Raising a lower bound with dressed operators: 8 electrons in 6 orbitals of the anion [CH2-]N=C=CF

The anion C₃H₃FN⁻ (SMILES [CH2-]N=C=CF, with its heavy atoms numbered from the left). Bond lengths in Å: C1–N 1.29; N–C3 1.27. We keep 8 electrons in 6 localized RHF/6-31G orbitals, and freeze the other 30. Filled in the mean field: 1 = σ(C1–N), 2 = sp(N), 3 = π(C1–N), 4 = π(N–C3). Empty: 5 = π*(C1–N–C3), 6 = σ*(C1–N).

Let a_p and b_p remove an up and a down electron from orbital p, and E_pq = a_p†a_q + b_p†b_q. Then H = Σ h_pq E_pq + ½ Σ (pq|rs) (E_pq E_rs − δ_qr E_ps) is defined by these rounded integrals, with h_pq = h_qp and (pq|rs) = (qp|rs) = (rs|pq). Any others are set to zero. That can drop small repulsion integrals. With that and the rounding, this H is only a model of the active space. Energies are in millihartree.
h11 = −4309, h22 = −3551, h33 = −3018, h44 = −2581, h55 = −2946, h66 = −2853, h12 = −112, h13 = −6, h14 = 13, h15 = 11, h16 = 396, h23 = −2, h24 = 9, h25 = 2, h26 = 56, h34 = −374, h35 = 428, h36 = −9, h45 = 381, h46 = 3, h56 = −8
(11|11) = 808, (11|22) = 538, (11|33) = 528, (11|44) = 326, (11|55) = 530, (11|66) = 720, (22|22) = 697, (22|33) = 407, (22|44) = 358, (22|55) = 493, (22|66) = 509, (33|33) = 470, (33|44) = 284, (33|55) = 446, (33|66) = 517, (44|44) = 492, (44|55) = 381, (44|66) = 309, (55|55) = 507, (55|66) = 520, (66|66) = 701
(12|12) = 41, (13|13) = 59, (14|14) = 6, (15|15) = 28, (16|16) = 163, (23|23) = 18, (24|24) = 10, (25|25) = 33, (26|26) = 27, (34|34) = 25, (35|35) = 125, (36|36) = 30, (45|45) = 87, (46|46) = 6, (56|56) = 37
(11|12) = 3, (11|16) = −66, (11|24) = 3, (11|26) = −27, (11|34) = 51, (11|35) = −47, (11|45) = −103, (11|46) = 3, (22|12) = 41, (22|16) = −129, (22|24) = −5, (22|26) = −11, (22|34) = 71, (22|35) = −131, (22|45) = −82, (22|46) = −4, (33|12) = 4, (33|16) = 7, (33|26) = −17, (33|34) = 21, (33|35) = 16, (33|45) = −79, (44|12) = −12, (44|15) = −3, (44|16) = −51, (44|25) = −3, (44|26) = 12, (44|34) = 14, (44|35) = −76, (44|45) = 74, (44|46) = −3, (55|12) = 7, (55|13) = 3, (55|15) = −3, (55|16) = −65, (55|26) = −8, (55|34) = 43, (55|35) = −66, (55|45) = −59, (66|12) = 3, (66|16) = −31, (66|26) = −24, (66|34) = 37, (66|35) = −15, (66|45) = −102
(12|16) = −13, (12|26) = −24, (12|34) = 4, (12|35) = −11, (12|45) = −10, (13|14) = 11, (13|15) = −16, (13|23) = 10, (13|24) = 7, (13|25) = −19, (13|36) = 10, (13|45) = 5, (13|46) = −14, (13|56) = 42, (14|15) = −12, (14|23) = 4, (14|25) = −6, (14|36) = −8, (14|46) = −4, (14|56) = 10, (15|23) = −11, (15|24) = −6, (15|25) = 14, (15|36) = 23, (15|45) = −4, (15|46) = 7, (15|56) = −16, (16|26) = −6, (16|34) = −41, (16|35) = 109, (16|45) = 19, (23|24) = 12, (23|25) = −23, (23|36) = −5, (23|46) = −3, (23|56) = 8, (24|25) = −15, (24|56) = 5, (25|36) = 4, (25|45) = −5, (25|46) = 5, (25|56) = −15, (26|35) = −7, (26|45) = 7, (34|35) = −46, (34|45) = −25, (35|45) = 9, (36|56) = 3, (45|56) = 3, (46|56) = −13

E₀ is the lowest energy of this finite-basis H for 8 electrons with total spin 0. ⟨H⟩ is linear in the moments γ_pq = ⟨E_pq⟩ and Γ(pq|rs) = ⟨E_pq E_rs⟩ − δ_qr γ_ps, the spin-free one- and two-electron reduced density matrices (RDMs). As H is real, we can take the state to be real, with γ_pq = γ_qp and Γ(pq|rs) = Γ(rs|pq) = Γ(qp|sr). Minimizing ⟨H⟩ over all values of the moments that meet a chosen set of necessary conditions is a semidefinite program, and gives a lower bound (the variational 2-RDM method, or bootstrap).

Our operators are the excitations E_pq, the triplet excitations M_pq = √6 b_p†a_q, the singlet pairs S_pq = b_q a_p + b_p a_q, the triplet pairs T_pq = √6 a_q a_p, the hole pairs S† and T†, and c_p = √2 a_p and c†. The square roots only clear fractions. Averaging a state over all directions of its spin leaves γ and Γ unchanged, so we always do so, for trial states too. Then γ and Γ determine the averages of our operators' products. Normal ordering gives
⟨S_pq†S_rs⟩ = Γ(pr|qs) + Γ(ps|qr)
⟨T_pq†T_rs⟩ = Γ(pr|qs) − Γ(ps|qr)
For holes, add 2δ_pq w_rs + 2δ_rs w_pq − δ_ps w_rq − δ_rq w_ps to each Γ(pq|rs), where w = δ − γ.

The N-representability conditions that we impose are:
- Sum rules, two for the number of electrons and one for the total spin: Σ γ_pp = 8, Σ_r Γ(pq|rr) = 7γ_pq and Σ_r Γ(pr|rq) = −2γ_pq.
- Box bounds: 0 ≤ γ_pp ≤ 2, 0 ≤ Γ(pp|qq) ≤ 4, and any other γ is within ±1 and Γ within ±2.
- ⟨A†A⟩ ≥ 0 for each single operator A above.
- The square O†O has ⟨O†O⟩ ≥ 0 for every real combination O of the operators in a chosen basis, so that their moment matrix ⟨A†B⟩ is positive semidefinite. It has a block for each type of operator, and the constant 1 counts as type E. Complete blocks give the P (S, T), Q (S†, T†) and G (E, M) conditions.

This H is small enough to diagonalize, so we do that first. To make a trial state, we take the main kets of the exact lowest state, and optimize and round their amplitudes. This trial state, which we don't normalize, gives an upper bound. In its kets, pq creates the singlet pair a_p†b_q† + a_q†b_p†, and pp creates a_p†b_p†.
ψ = 500|11 22 33 44⟩ − 67|11 22 44 55⟩ − 40|11 22 33 55⟩ − 28|22 33 44 66⟩ − 16|16 22 35 44⟩ − 14|11 33 44 55⟩ − 12|11 22 35 44⟩ + 10|13 22 44 56⟩ − 8|11 22 44 66⟩ + 7|22 44 55 66⟩ + 6|11 25 33 44⟩ − 6|11 33 44 66⟩ − 6|22 33 44 55⟩ − 5|11 22 34 55⟩ + 5|11 22 36 44⟩ + 4|11 26 35 44⟩ − 4|16 22 44 55⟩ + 3|12 33 44 55⟩ − 3|15 22 33 44⟩ − 3|16 22 34 55⟩ + 2|11 24 33 56⟩ − 2|12 33 44 66⟩ + 2|14 22 33 56⟩ + 2|16 22 33 44⟩ − 2|16 22 33 45⟩ + 2|22 33 55 66⟩
Its energy is U ≈ −15058.813, and its correlation energy, counted from its first ket, is 54. The orbitals hold 1.98, 2.00, 1.95, 1.99, 0.06 and 0.02 electrons. By the gap we mean U minus the lower bound, and by a gain or loss a rise or fall of the lower bound. We also solve with complete blocks beforehand, and use that bound and E₀ to judge our progress and decide when to stop.

We start with these operators in the basis:
Complete blocks: E, M
The bound is then −15073.71.

The solver's cost grows with the size of the moment matrix, so here we add dressed operators: fixed combinations of up to 4 terms, each of which takes only one row. To find candidates, we take the matrix that each block would have if it were complete, as 1 − θ times its value at the minimizer plus θ times its value in ψ. We search it for small submatrices with a negative eigenvalue, and round the lowest eigenvectors of the most promising. There are three ways to use each: imposing only its own square, adding it to the basis as one operator, so that it can mix with the others in its block, and adding each of its terms separately. Each way includes the one before. At each step we try each candidate as one operator, and keep the one that gains most. Afterwards we compare the three ways for the winner and a random sample of the others. Choices are made before rounding, and ties or very near ties are broken arbitrarily. Gains, losses and computed bounds follow from the rounded gaps, so a very small gain or loss shows as zero. Moments, matrix entries, weights and other diagnostics are each rounded from unrounded values, so they can disagree in the last digits, or show as zero when small. Numbers are computed in floating point unless they are called proved. Proved bounds are rounded outwards, and the windows between them come from the printed numbers, as do percentages. By the minimizer we mean the optimal moments, taken near their analytic centre if they aren't unique.

The dual solution is a certificate: it writes ⟨H⟩ as the bound plus nonnegative terms, such as weighted squares. A term's slack is its value in ψ, so the slacks add up to the gap and show where the bound, or ψ, falls short. In a tight certificate, an operator's square can therefore have a large weight only if the operator nearly annihilates ψ. A certificate's split into squares isn't unique, so squares that we quote in different places can come from different splits. If a square averages to −v at the minimizer, forcing it up to zero should raise the bound by about kv²/2, where k is its stiffness. A new operator often gains more than that, since it allows other squares too. One extra solve gives the stiffness of every square: 1/k = gᵀ(∇²Φ)⁻¹g, where g is the gradient of that average with respect to the independent moments, and Φ = −μ Σ log det is the interior-point solver's barrier, summed over the blocks and scalar inequalities, at the central path's point with μ = gap/200.

Step 1. The gap is 14.90. We try 11 candidates, and show 5.
Terms with most slack, taking at most one from each block: the square of E45 + 0.87 E44 − 0.44 E66 − 0.84 + … with weight 144 has 3.4; the square of M43 − 0.68 M45 − 0.58 M16 − 0.38 M34 + … with weight 12 has 1.5.
The off-diagonal moments that lower the minimizer's energy most, relative to ψ, are γ34 = 0.015 (0.003 in ψ; coefficient −748 in ⟨H⟩, counting every term with this moment), γ45 = −0.012 (−0.002 in ψ; coefficient 762 in ⟨H⟩), Γ(45|45) = −0.24 (−0.15 in ψ; coefficient 87 in ⟨H⟩) and Γ(16|16) = −0.15 (−0.11 in ψ; coefficient 163 in ⟨H⟩).
The minimizer has Γ(34|34) = −0.015 (0.02 in ψ; coefficient 25 in ⟨H⟩), Γ(44|44) = 1.93 (1.99 in ψ), Γ(45|45) = −0.24 (−0.15 in ψ; coefficient 87 in ⟨H⟩), γ33 = 1.940, γ44 = 1.965, γ55 = 0.10, Γ(33|33) = 1.90, Γ(35|35) = −0.30 and Γ(55|55) = 0.09. For O = S33† + S44† + 0.3 S55†,
⟨O†O⟩ = [4 − 4γ33 + 2Γ(33|33)] + [4 − 4γ44 + 2Γ(44|44)] + 0.09[4 − 4γ55 + 2Γ(55|55)] + 4Γ(34|34) + 1.2Γ(35|35) + 1.2Γ(45|45) = 0.04 + 0.00 + 0.34 − 0.06 − 0.36 − 0.29 = −0.33, against 0.030 in ψ.
θ | O | ⟨O†O⟩ | in ψ | k | kv²/2 | gain from its square | as one operator | as separate terms
0 | S33† + S44† + 0.7 S22† + 0.3 S55† | −0.51 | 0.020 | 39 | 5.1 | 5.91 | 5.91 | 7.02
0 | S33† + S44† + 0.3 S55† | −0.33 | 0.030 | 110 | 6.0 | 4.10 | 4.10 | 5.49
0.7 | S33† + S44† + 0.6 S22† + 0.3 S55† | −0.48 | 0.021 | 46 | 5.3 | 5.82 | 5.82 | 7.02
0 | T45† + 0.9 T35† | −0.054 | 0.0045 | 310 | 0.45 | 0.52 | 0.52 | 0.56
0.7 | T23† − T24† + 0.7 T14† | −0.078 | 0.0003 | 110 | 0.33 | 0.40 | 0.40 | 0.45
We keep S33† + S44† + 0.7 S22† + 0.3 S55†. To see why S33† and S55† go together, note that S33†|11 22 44 55⟩ = S55†|11 22 33 44⟩. These kets have amplitudes −67 and 500 in ψ, so they cancel in S33† + 0.13 S55†. Its square averages to 0.0017 in ψ, against 0.071 for S33† alone.

Step 2. The gap is 8.99. We try 12 candidates, and show 6.
Slack in each block or other part of the certificate, leaving out any that rounds to zero: single operators 0.5, E 4.8, M 3.2, S† 0.5.
Terms with most slack: the square of E45 + 0.7 E44 − 0.69 E11 − 0.54 E66 + … with weight 116 has 1.4; the square of M36 − 0.93 M56 + 0.77 M15 + 0.6 M25 + … with weight 26 has 0.9.
Off the diagonal, the energy is lowered most by Γ(16|16) = −0.145 (−0.112 in ψ; coefficient 163 in ⟨H⟩), γ34 = 0.007 (0.003 in ψ; coefficient −748 in ⟨H⟩), Γ(26|26) = −0.11 (−0.02 in ψ; coefficient 27 in ⟨H⟩) and Γ(22|35) = −0.070 (−0.079 in ψ; coefficient −262 in ⟨H⟩).
The minimizer has Γ(36|36) = −0.105 (−0.03 in ψ; coefficient 30 in ⟨H⟩), Γ(15|15) = −0.104 (−0.02 in ψ; coefficient 28 in ⟨H⟩), Γ(16|16) = −0.145 (−0.112 in ψ; coefficient 163 in ⟨H⟩), Γ(11|11) = 1.97, Γ(13|13) = 0.01, Γ(33|33) = 1.94, Γ(35|35) = −0.260, Γ(55|55) = 0.062, Γ(56|56) = 0.0057 and Γ(66|66) = 0.0146. For O = S66 + 0.5 S55 + 0.1 S11 + 0.1 S33,
⟨O†O⟩ = 2Γ(66|66) + 0.5Γ(55|55) + 0.02Γ(11|11) + 0.02Γ(33|33) + 2Γ(56|56) + 0.4Γ(16|16) + 0.4Γ(36|36) + 0.2Γ(15|15) + 0.2Γ(35|35) + 0.04Γ(13|13) = 0.138 (diagonal) − 0.161 (cross terms) = −0.023, against 0.016 in ψ.
θ | O | ⟨O†O⟩ | in ψ | k | kv²/2 | gain from its square | as one operator | as separate terms
0 | S66 + 0.5 S55 + 0.1 S11 + 0.1 S33 | −0.023 | 0.016 | 740 | 0.20 | 0.22 | 0.22 | 0.29
0 | S44† + 0.1 S55† | −0.018 | 0.0016 | 2700 | 0.44 | 0.61 | 0.64 | 0.95
0 | S11† + 0.9 S22† + 0.1 S55† + 0.1 S66† | −0.082 | 0.020 | 260 | 0.87 | 1.02 | 1.02 | 2.22
0 | S22† + 0.9 S11† + 0.1 S66† | −0.055 | 0.011 | 400 | 0.61 | 0.69 | 0.96 | 1.52
0.7 | S11† + 0.9 S22† + 0.1 S66† + 0.05 S55† | −0.078 | 0.0051 | 350 | 1.1 | 1.27 | 1.30 | 2.22
0.7 | T24† − 0.9 T23† | −0.014 | 0.0003 | 370 | 0.04 | 0.06 | 0.06 | 0.08
We keep S11† + 0.9 S22† + 0.1 S66† + 0.05 S55†. Note that S22†|11 33 44 55⟩ = S55†|11 22 33 44⟩. These kets have amplitudes −14 and 500 in ψ, so they cancel in S22† + 0.028 S55†. Its square averages to 0.00057 in ψ, against 0.0036 for S22† alone.

Step 3. The gap is 7.69. We try 10 candidates, and show 5.
The minimizer has Γ(44|44) = 1.966 (1.987 in ψ) and Γ(15|25) = −0.06 (−0.01 in ψ; coefficient 28 in ⟨H⟩). For A = S44†, B = S12† and C = S55†,
⟨A†A⟩ = 4 − 4γ44 + 2Γ(44|44) = 0.014
⟨A†B⟩ = 2Γ(14|24) = −0.007, ⟨B†B⟩ = 2 − γ11 − γ22 + Γ(11|22) + Γ(12|21) = 0.00
⟨A†C⟩ = 2Γ(45|45) = −0.35, ⟨B†C⟩ = 2Γ(15|25) = −0.12, ⟨C†C⟩ = 4 − 4γ55 + 2Γ(55|55) = 3.83
So O = A + 0.7B + 0.1C has ⟨O†O⟩ = −0.044, against 0.0010 in ψ.
θ | O | ⟨O†O⟩ | in ψ | k | kv²/2 | gain from its square | as one operator | as separate terms
0 | S66 + 0.4 S55 + 0.1 S11 + 0.1 S33 | −0.018 | 0.016 | 1000 | 0.16 | 0.17 | 0.17 | 0.35
0 | S44† + 0.1 S55† | −0.018 | 0.0016 | 2600 | 0.42 | 0.60 | 0.82 | 1.08
0 | S44† + 0.5 S45† + 0.1 S55† | −0.031 | 0.0017 | 2300 | 1.1 | 1.23 | 1.50 | 1.78
0 | S44† + 0.7 S12† + 0.1 S55† | −0.044 | 0.0010 | 680 | 0.66 | 0.83 | 1.33 | 1.71
0 | T24† − 0.9 T23† − 0.8 T14† | −0.035 | 0.0003 | 210 | 0.13 | 0.20 | 0.20 | 0.26
We keep S44† + 0.5 S45† + 0.1 S55†. Note that S44†|11 22 33 55⟩ = S55†|11 22 33 44⟩. These kets have amplitudes −40 and 500 in ψ, so they cancel in S44† + 0.08 S55†. Its square averages to 0.00002 in ψ, against 0.025 for S44† alone.

Step 4. The gap is 6.19. We try 10 candidates, and show 5.
Terms with most slack: the square of E56 + 0.82 E13 − 0.59 E15 + 0.45 E31 + … with weight 108 has 0.8; the square of M56 − 0.83 M36 − 0.51 M15 − 0.42 M25 + … with weight 28 has 0.6; the square of T16† with weight 114 has 0.41.
The minimizer has Γ(36|36) = −0.087 (−0.03 in ψ; coefficient 30 in ⟨H⟩), Γ(16|16) = −0.139 (−0.112 in ψ; coefficient 163 in ⟨H⟩), Γ(11|11) = 1.98, Γ(13|13) = 0.01, Γ(15|15) = −0.050, Γ(33|33) = 1.94, Γ(35|35) = −0.268, Γ(55|55) = 0.054, Γ(56|56) = 0.0035 and Γ(66|66) = 0.0093. For O = S66 + 0.5 S55 + 0.1 S11 + 0.1 S33,
⟨O†O⟩ = 2Γ(66|66) + 0.5Γ(55|55) + 0.02Γ(11|11) + 0.02Γ(33|33) + 2Γ(56|56) + 0.4Γ(16|16) + 0.4Γ(36|36) + 0.2Γ(15|15) + 0.2Γ(35|35) + 0.04Γ(13|13) = 0.124 (diagonal) − 0.147 (cross terms) = −0.023, against 0.016 in ψ.
θ | O | ⟨O†O⟩ | in ψ | k | kv²/2 | gain from its square | as one operator | as separate terms
0 | S66 + 0.5 S55 + 0.1 S11 + 0.1 S33 | −0.023 | 0.016 | 1000 | 0.26 | 0.35 | 0.35 | 0.63
0 | S66 + 0.07 S11 + 0.04 S33 | −0.0086 | 0.0039 | 8300 | 0.31 | 0.36 | 0.36 | 0.36
0 | S12† + 0.9 S44† + 0.7 S33† + 0.2 S55† | −0.058 | 0.0036 | 280 | 0.47 | 0.64 | 0.72 | 1.12
0 | T24† − 0.9 T14† − 0.6 T23† | −0.031 | 0.0003 | 410 | 0.20 | 0.30 | 0.30 | 0.36
0 | T24† − 0.9 T14† | −0.020 | 0.0003 | 760 | 0.15 | 0.21 | 0.21 | 0.28
We keep S12† + 0.9 S44† + 0.7 S33† + 0.2 S55†. Since S44† puts an electron into the nearly full π(N–C3), it nearly annihilates ψ, and its square averages to only 0.025 there.

Step 5. The gap is 5.47. We try 12 candidates, and show 6.
Slack by part: single operators 0.5, E 3.0, M 1.6, S† 0.4.
Off the diagonal, the energy is lowered most by γ45 = −0.008 (−0.002 in ψ; coefficient 762 in ⟨H⟩), Γ(16|16) = −0.131 (−0.112 in ψ; coefficient 163 in ⟨H⟩) and Γ(16|35) = −0.170 (−0.163 in ψ; coefficient 218 in ⟨H⟩).
The minimizer has Γ(13|13) = 0.015 (0.005 in ψ; coefficient 59 in ⟨H⟩) and Γ(23|43) = 0.0022 (0.0000 in ψ; coefficient 0 in ⟨H⟩). For A = S33†, B = S24†, C = S11† and D = S55†,
⟨A†A⟩ = 4 − 4γ33 + 2Γ(33|33) = 0.079
⟨A†B⟩ = 2Γ(23|43) = 0.0045, ⟨B†B⟩ = 2 − γ22 − γ44 + Γ(22|44) + Γ(24|42) = 0.001
⟨A†C⟩ = 2Γ(13|13) = 0.029, ⟨B†C⟩ = 2Γ(12|14) = −0.001, ⟨C†C⟩ = 4 − 4γ11 + 2Γ(11|11) = 0.020
⟨A†D⟩ = 2Γ(35|35) = −0.527, ⟨B†D⟩ = 2Γ(25|45) = 0.037, ⟨C†D⟩ = 2Γ(15|15) = −0.09, ⟨D†D⟩ = 4 − 4γ55 + 2Γ(55|55) = 3.85
So O = A − 0.8B − 0.6C + 0.1D has ⟨O†O⟩ = −0.018, against 0.0052 in ψ.
θ | O | ⟨O†O⟩ | in ψ | k | kv²/2 | gain from its square | as one operator | as separate terms
0.7 | S66 + 0.06 S11 + 0.02 S22 + 0.02 S33 | −0.0089 | 0.00077 | 10000 | 0.40 | 0.41 | 0.41 | 0.49
0 | S66 + 0.07 S11 + 0.04 S33 | −0.0068 | 0.0039 | 8500 | 0.20 | 0.24 | 0.24 | 0.27
0 | S33† − 0.8 S24† − 0.6 S11† + 0.1 S55† | −0.018 | 0.0052 | 250 | 0.04 | 0.05 | 0.23 | 0.51
0.7 | S33† − 0.9 S24† − 0.4 S11† + 0.13 S55† | −0.020 | 0.0011 | 200 | 0.04 | 0.05 | 0.13 | 0.51
0.7 | S13† + 0.9 S24† + 0.1 S56† | −0.015 | 0.0012 | 950 | 0.11 | 0.13 | 0.17 | 0.23
0 | T16† + 0.7 T35† | −0.0071 | 0.0017 | 7800 | 0.20 | 0.21 | 0.21 | 0.33
We keep S66 + 0.06 S11 + 0.02 S22 + 0.02 S33. Note that S66|22 33 44 66⟩ = S11|11 22 33 44⟩. These kets have amplitudes −28 and 500 in ψ, so they cancel in S66 + 0.056 S11. Its square averages to 0.0019 in ψ, against 0.015 for S66 alone.

Step 6. The gap is 5.06. We try 8 candidates, and show 5.
The minimizer has γ55 = 0.0628 (0.0600 in ψ) and Γ(24|55) = 0.004 (0.000 in ψ; coefficient 0 in ⟨H⟩). For A = T25† and B = T45†,
⟨A†A⟩ = 6 − 3γ22 − 3γ55 + Γ(22|55) − Γ(25|52) = 0
⟨A†B⟩ = −3γ24 + Γ(24|55) − Γ(25|54) = 0.0050, ⟨B†B⟩ = 6 − 3γ44 − 3γ55 + Γ(44|55) − Γ(45|54) = 0
So O = A − B has ⟨O†O⟩ = −0.010, against 0.0016 in ψ.
θ | O | ⟨O†O⟩ | in ψ | k | kv²/2 | gain from its square | as one operator | as separate terms
0 | S66 + 0.4 S55 + 0.1 S33 + 0.07 S11 | −0.0066 | 0.011 | 1800 | 0.04 | 0.05 | 0.24 | 0.33
0 | S13† + 0.9 S24† + 0.1 S56† | −0.014 | 0.0012 | 960 | 0.09 | 0.13 | 0.16 | 0.20
0 | S44† + 0.9 S22† − 0.8 S35† + 0.1 S55† | −0.029 | 0.012 | 240 | 0.10 | 0.13 | 0.40 | 0.65
0.7 | S22† + S44† − 0.5 S11† + 0.1 S55† | −0.024 | 0.0013 | 360 | 0.10 | 0.14 | 0.33 | 0.74
0 | T25† − T45† | −0.010 | 0.0016 | 390 | 0.02 | 0.04 | 0.04 | 0.04
We keep S44† + 0.9 S22† − 0.8 S35† + 0.1 S55†. Since S35† puts an electron into the nearly full π(C1–N), it nearly annihilates ψ, and its square averages to only 0.017 there.

Step 7. The gap is 4.66. We try 12 candidates, and show 5.
The minimizer has γ55 = 0.064 (0.060 in ψ) and Γ(24|55) = 0.005 (0.000 in ψ; coefficient 0 in ⟨H⟩). For A = T25† and B = T45†,
⟨A†A⟩ = 6 − 3γ22 − 3γ55 + Γ(22|55) − Γ(25|52) = 0.000
⟨A†B⟩ = −3γ24 + Γ(24|55) − Γ(25|54) = 0.0056, ⟨B†B⟩ = 6 − 3γ44 − 3γ55 + Γ(44|55) − Γ(45|54) = 0
So O = A − B has ⟨O†O⟩ = −0.011, against 0.0016 in ψ.
θ | O | ⟨O†O⟩ | in ψ | k | kv²/2 | gain from its square | as one operator | as separate terms
0 | S66 + 0.4 S55 + 0.1 S33 + 0.08 S11 | −0.0081 | 0.012 | 1700 | 0.06 | 0.06 | 0.25 | 0.32
0 | S11† − 0.6 S12† + 0.07 S66† | −0.0068 | 0.00093 | 4400 | 0.10 | 0.07 | 0.15 | 0.28
0 | T25† − T45† | −0.011 | 0.0016 | 410 | 0.02 | 0.03 | 0.03 | 0.04
0.7 | T23† + 0.7 T14† − 0.7 T24† − 0.6 T34† | −0.018 | 0.0003 | 290 | 0.05 | 0.06 | 0.06 | 0.08
0.7 | T45† − 0.8 T25† | −0.0087 | 0.0011 | 640 | 0.02 | 0.04 | 0.04 | 0.04
We keep S66 + 0.4 S55 + 0.1 S33 + 0.08 S11. Note that S55|11 22 44 55⟩ = S33|11 22 33 44⟩. These kets have amplitudes −67 and 500 in ψ, so they cancel in S55 + 0.13 S33. Its square averages to 0.031 in ψ, against 0.10 for S55 alone.

Step 8. The gap is 4.41. We try 9 candidates, and show 4.
Terms with most slack: the square of T16† with weight 159 has 0.6; the square of E56 + 0.56 E31 + 0.38 E13 + 0.25 E41 + … with weight 150 has 0.5.
The minimizer has Γ(12|34) = −0.0023 (0.0006 in ψ; coefficient 8 in ⟨H⟩). For A = S13†, B = S24† and C = S56†,
⟨A†A⟩ = 2 − γ11 − γ33 + Γ(11|33) + Γ(13|31) = 0.010
⟨A†B⟩ = Γ(12|34) + Γ(14|32) = −0.003, ⟨B†B⟩ = 2 − γ22 − γ44 + Γ(22|44) + Γ(24|42) = 0
⟨A†C⟩ = Γ(15|36) + Γ(16|35) = −0.155, ⟨B†C⟩ = Γ(25|46) + Γ(26|45) = −0.05, ⟨C†C⟩ = 2 − γ55 − γ66 + Γ(55|66) + Γ(56|65) = 1.93
So O = A + 0.9B + 0.1C has ⟨O†O⟩ = −0.016, against 0.0012 in ψ.
θ | O | ⟨O†O⟩ | in ψ | k | kv²/2 | gain from its square | as one operator | as separate terms
0 | S13† + 0.9 S24† + 0.1 S56† | −0.016 | 0.0012 | 970 | 0.12 | 0.12 | 0.16 | 0.20
0 | S24† − 0.7 S33† − 0.1 S55† | −0.012 | 0.0011 | 340 | 0.02 | 0.03 | 0.07 | 0.13
0 | S24† − 0.8 S33† − 0.6 S44† − 0.17 S55† | −0.021 | 0.0020 | 180 | 0.04 | 0.05 | 0.08 | 0.27
0.7 | S13† + S24† + 0.1 S56† | −0.016 | 0.0011 | 800 | 0.10 | 0.12 | 0.17 | 0.20
We keep S13† + S24† + 0.1 S56†.

Step 9. The gap is 4.24. We try 8 candidates, and show 5.
The minimizer has Γ(12|12) = 0.007 (0.002 in ψ; coefficient 41 in ⟨H⟩) and Γ(11|12) = 0.0030 (0.0011 in ψ; coefficient 6 in ⟨H⟩). For A = S11†, B = S22†, C = S12† and D = S66†,
⟨A†A⟩ = 4 − 4γ11 + 2Γ(11|11) = 0.0133
⟨A†B⟩ = 2Γ(12|12) = 0.0130, ⟨B†B⟩ = 4 − 4γ22 + 2Γ(22|22) = 0.008
⟨A†C⟩ = −2γ12 + 2Γ(11|12) = 0.0015, ⟨B†C⟩ = −2γ12 + 2Γ(12|22) = 0.000, ⟨C†C⟩ = 2 − γ11 − γ22 + Γ(11|22) + Γ(12|21) = 0.000
⟨A†D⟩ = 2Γ(16|16) = −0.251, ⟨B†D⟩ = 2Γ(26|26) = −0.11, ⟨C†D⟩ = 2Γ(16|26) = 0.03, ⟨D†D⟩ = 4 − 4γ66 + 2Γ(66|66) = 3.94
So O = A − 0.5B − 0.4C + 0.05D has ⟨O†O⟩ = −0.010, against 0.0003 in ψ.
θ | O | ⟨O†O⟩ | in ψ | k | kv²/2 | gain from its square | as one operator | as separate terms
0.7 | S11† − 0.5 S22† + 0.05 S66† | −0.0076 | 0.00025 | 3300 | 0.10 | 0.06 | 0.14 | 0.28
0 | S11† − 0.5 S22† − 0.4 S12† + 0.05 S66† | −0.010 | 0.0003 | 2900 | 0.15 | 0.10 | 0.15 | 0.38
0 | T16† + 0.7 T35† + 0.5 T45† − 0.02 T56† | −0.012 | 0.0010 | 3400 | 0.24 | 0.31 | 0.31 | 0.63
0.7 | T23† − 0.9 T24† + 0.7 T14† − 0.7 T34† | −0.015 | 0.0003 | 190 | 0.02 | 0.02 | 0.02 | 0.04
0 | T16† + 0.6 T35† − 0.02 T56† | −0.0080 | 0.0013 | 14000 | 0.45 | 0.38 | 0.38 | 0.54
We keep T16† + 0.6 T35† − 0.02 T56†.

Step 10. The gap is 3.86. We try 10 candidates, and show 5.
Off the diagonal, the energy is lowered most by γ45 = −0.006 (−0.002 in ψ; coefficient 762 in ⟨H⟩), Γ(16|35) = −0.175 (−0.163 in ψ; coefficient 218 in ⟨H⟩), Γ(22|35) = −0.073 (−0.079 in ψ; coefficient −262 in ⟨H⟩) and Γ(16|16) = −0.119 (−0.112 in ψ; coefficient 163 in ⟨H⟩).
The minimizer has Γ(11|12) = 0.0030 (0.0011 in ψ; coefficient 6 in ⟨H⟩). For A = S11†, B = S12† and C = S66†,
⟨A†A⟩ = 4 − 4γ11 + 2Γ(11|11) = 0.010
⟨A†B⟩ = −2γ12 + 2Γ(11|12) = 0.0017, ⟨B†B⟩ = 2 − γ11 − γ22 + Γ(11|22) + Γ(12|21) = 0.000
⟨A†C⟩ = 2Γ(16|16) = −0.238, ⟨B†C⟩ = 2Γ(16|26) = 0.03, ⟨C†C⟩ = 4 − 4γ66 + 2Γ(66|66) = 3.94
So O = A − 0.6B + 0.06C has ⟨O†O⟩ = −0.0086, against 0.00046 in ψ.
θ | O | ⟨O†O⟩ | in ψ | k | kv²/2 | gain from its square | as one operator | as separate terms
0 | S11† − 0.5 S22† + 0.05 S66† | −0.0091 | 0.00025 | 3500 | 0.14 | 0.13 | 0.24 | 0.46
0.7 | S11† + 0.5 S33† + 0.08 S55† + 0.07 S66† | −0.011 | 0.0004 | 1700 | 0.10 | 0.09 | 0.20 | 0.57
0 | S11† − 0.6 S12† + 0.06 S66† | −0.0086 | 0.00046 | 5300 | 0.20 | 0.18 | 0.29 | 0.44
0 | S11† + 0.06 S66† + 0.02 S55† | −0.0061 | 0.00048 | 7900 | 0.15 | 0.13 | 0.22 | 0.46
0 | T15† − 0.9 T45† + 0.5 T36† | −0.012 | 0.0092 | 510 | 0.04 | 0.05 | 0.05 | 0.13
We keep S11† − 0.6 S12† + 0.06 S66†.

Step 11. The gap is 3.57. We try 8 candidates, and show 4.
Slack by part: single operators 0.41, E 1.78, M 0.83, S 0.14, S† 0.29, T† 0.12.
The minimizer has Γ(34|34) = 0.017 (0.021 in ψ; coefficient 25 in ⟨H⟩) and Γ(15|45) = 0.016 (0.000 in ψ; coefficient −8 in ⟨H⟩). For A = S14†, B = S44†, C = S33† and D = S55†,
⟨A†A⟩ = 2 − γ11 − γ44 + Γ(11|44) + Γ(14|41) = 0.001
⟨A†B⟩ = −2γ14 + 2Γ(14|44) = 0.0002, ⟨B†B⟩ = 4 − 4γ44 + 2Γ(44|44) = 0.024
⟨A†C⟩ = 2Γ(13|43) = 0.0018, ⟨B†C⟩ = 2Γ(34|34) = 0.0339, ⟨C†C⟩ = 4 − 4γ33 + 2Γ(33|33) = 0.074
⟨A†D⟩ = 2Γ(15|45) = 0.033, ⟨B†D⟩ = 2Γ(45|45) = −0.302, ⟨C†D⟩ = 2Γ(35|35) = −0.512, ⟨D†D⟩ = 4 − 4γ55 + 2Γ(55|55) = 3.85
So O = A − B − 0.9C − 0.2D has ⟨O†O⟩ = −0.022, against 0.0018 in ψ.
θ | O | ⟨O†O⟩ | in ψ | k | kv²/2 | gain from its square | as one operator | as separate terms
0 | S14† − S44† − 0.9 S33† − 0.2 S55† | −0.022 | 0.0018 | 170 | 0.04 | 0.04 | 0.14 | 0.34
0.7 | S44† − 0.9 S14† + 0.7 S33† + 0.18 S55† | −0.017 | 0.0013 | 300 | 0.04 | 0.05 | 0.13 | 0.34
0 | S44† + 0.7 S33† + 0.16 S55† | −0.0047 | 0.0016 | 3000 | 0.03 | 0.03 | 0.12 | 0.28
0 | T45† − 0.9 T15† − 0.4 T36† | −0.010 | 0.0073 | 500 | 0.03 | 0.03 | 0.03 | 0.07
We keep S14† − S44† − 0.9 S33† − 0.2 S55†.

Step 12. The gap is 3.43. We try 9 candidates, and show 5.
θ | O | ⟨O†O⟩ | in ψ | k | kv²/2 | gain from its square | as one operator | as separate terms
0 | S24† − S44† − 0.7 S33† − 0.2 S55† | −0.011 | 0.0035 | 480 | 0.03 | 0.03 | 0.10 | 0.28
0 | S13† + S14† + 0.1 S56† | −0.0058 | 0.00071 | 2200 | 0.04 | 0.04 | 0.15 | 0.19
0.7 | S24† − S44† − 0.5 S33† − 0.15 S55† | −0.011 | 0.0006 | 810 | 0.05 | 0.05 | 0.13 | 0.28
0 | T34† − 0.9 T14† + 0.9 T24† − 0.8 T23† | −0.021 | 0.0003 | 130 | 0.03 | 0.04 | 0.04 | 0.07
0 | T34† − 0.8 T14† − 0.7 T23† | −0.010 | 0.0002 | 400 | 0.02 | 0.03 | 0.03 | 0.03
We keep S13† + S14† + 0.1 S56†.

Step 13. The gap is 3.28. We try 9 candidates, and show 6.
Terms with most slack: the square of E16 + 0.7 E35 + 0.27 E66 − 1.19 + … with weight 298 has 0.44; the square of T16† with weight 99 has 0.36; the square of M24 + 0.85 M56 − 0.7 M36 + 0.66 M33 + … with weight 12 has 0.22.
θ | O | ⟨O†O⟩ | in ψ | k | kv²/2 | gain from its square | as one operator | as separate terms
0 | S34† + 0.9 S11† − 0.2 S35† + 0.05 S66† | −0.011 | 0.0003 | 540 | 0.03 | 0.04 | 0.06 | 0.19
0 | S11† + S34† + 0.06 S66† | −0.011 | 0.0005 | 440 | 0.03 | 0.03 | 0.05 | 0.14
0.7 | T23† − T24† + 0.7 T14† | −0.010 | 0.0003 | 340 | 0.02 | 0.03 | 0.03 | 0.04
0 | T25† + 0.9 T15† + 0.4 T36† + 0.3 T46† | −0.012 | 0.0060 | 1400 | 0.10 | 0.17 | 0.17 | 0.18
0 | T23† − 0.9 T24† + 0.7 T14† | −0.0093 | 0.00030 | 400 | 0.02 | 0.03 | 0.03 | 0.04
0.7 | T23† − 0.8 T24† + 0.6 T14† | −0.0080 | 0.00029 | 530 | 0.02 | 0.03 | 0.03 | 0.04
We keep T25† + 0.9 T15† + 0.4 T36† + 0.3 T46†.

Step 14. The gap is 3.11. We try 10 candidates, and show 5.
θ | O | ⟨O†O⟩ | in ψ | k | kv²/2 | gain from its square | as one operator | as separate terms
0 | S11† + S34† + 0.06 S66† | −0.0081 | 0.00053 | 510 | 0.02 | 0.02 | 0.04 | 0.14
0 | S34† + 0.9 S11† − 0.3 S35† + 0.06 S66† | −0.0090 | 0.0011 | 600 | 0.02 | 0.03 | 0.05 | 0.21
0 | S34† + 0.3 S11† − 0.3 S35† | −0.0023 | 0.0016 | 3900 | 0.01 | 0.01 | 0.05 | 0.14
0 | T34† + T45† | −0.0020 | 0.00018 | 3300 | 0.01 | 0.01 | 0.03 | 0.04
0 | T34† + 0.8 T23† | −0.0026 | 0.00024 | 1500 | 0.01 | 0.01 | 0.02 | 0.04
We keep S34† + 0.3 S11† − 0.3 S35†.

With 14 dressed operators, the bound is −15061.87 and the gap is 3.06. We stop here to keep the program small. The operators' squares alone would leave a gap of 5.02, and their separate terms (26 operators) would leave 2.575.
For comparison, a greedy search with up to 14 plain operators, which also adds many operators at once and prunes them, picks these, with the gap after each: S33†, S44† and S55† → 9.41; S22† → 7.88; S66† → 6.91; S11† → 6.16; S45† → 5.58; S12† → 4.85; T16†, T35† and T56† → 4.31; S35† → 4.14; S11 and S66 → 4.00.

Completing every block, which gives all of P, Q and G, would leave a gap of 1.935. Adding the T1 and T2 conditions as well, ⟨O†O + OO†⟩ ≥ 0 for every cubic O, would leave 0.327.

The sum-of-squares certificate for the conditions that we chose, rounded to rational numbers and verified in exact arithmetic, proves E₀ ≥ −15061.88. These are some of its main squares:
weight | operator | slack
578 | E16 + 0.27 E35 + 0.15 E33 − 0.61 + … | 0.30
181 | E56 + 0.6 E31 + 0.24 E41 − 0.15 E15 + … | 0.27
143 | E35 + 0.24 E33 + 0.18 E66 − 0.98 + … | 0.27
48 | M16 + 0.8 M35 + 0.4 M45 + 0.31 M43 + … | 0.08
34 | M33 + 0.8 M66 + 0.77 M11 + 0.76 M45 + … | 0.08
12 | M45 − 0.74 M66 − 0.64 M55 − 0.58 M35 + … | 0.07

With the trial state, we have proved −15061.88 ≤ E₀ ≤ −15058.81, a window of 3.07, or 5.7% of ψ's correlation energy. Our earlier diagonalization gave E₀ ≈ −15059.09, so the lower bound is off by 2.79 and the upper by 0.28.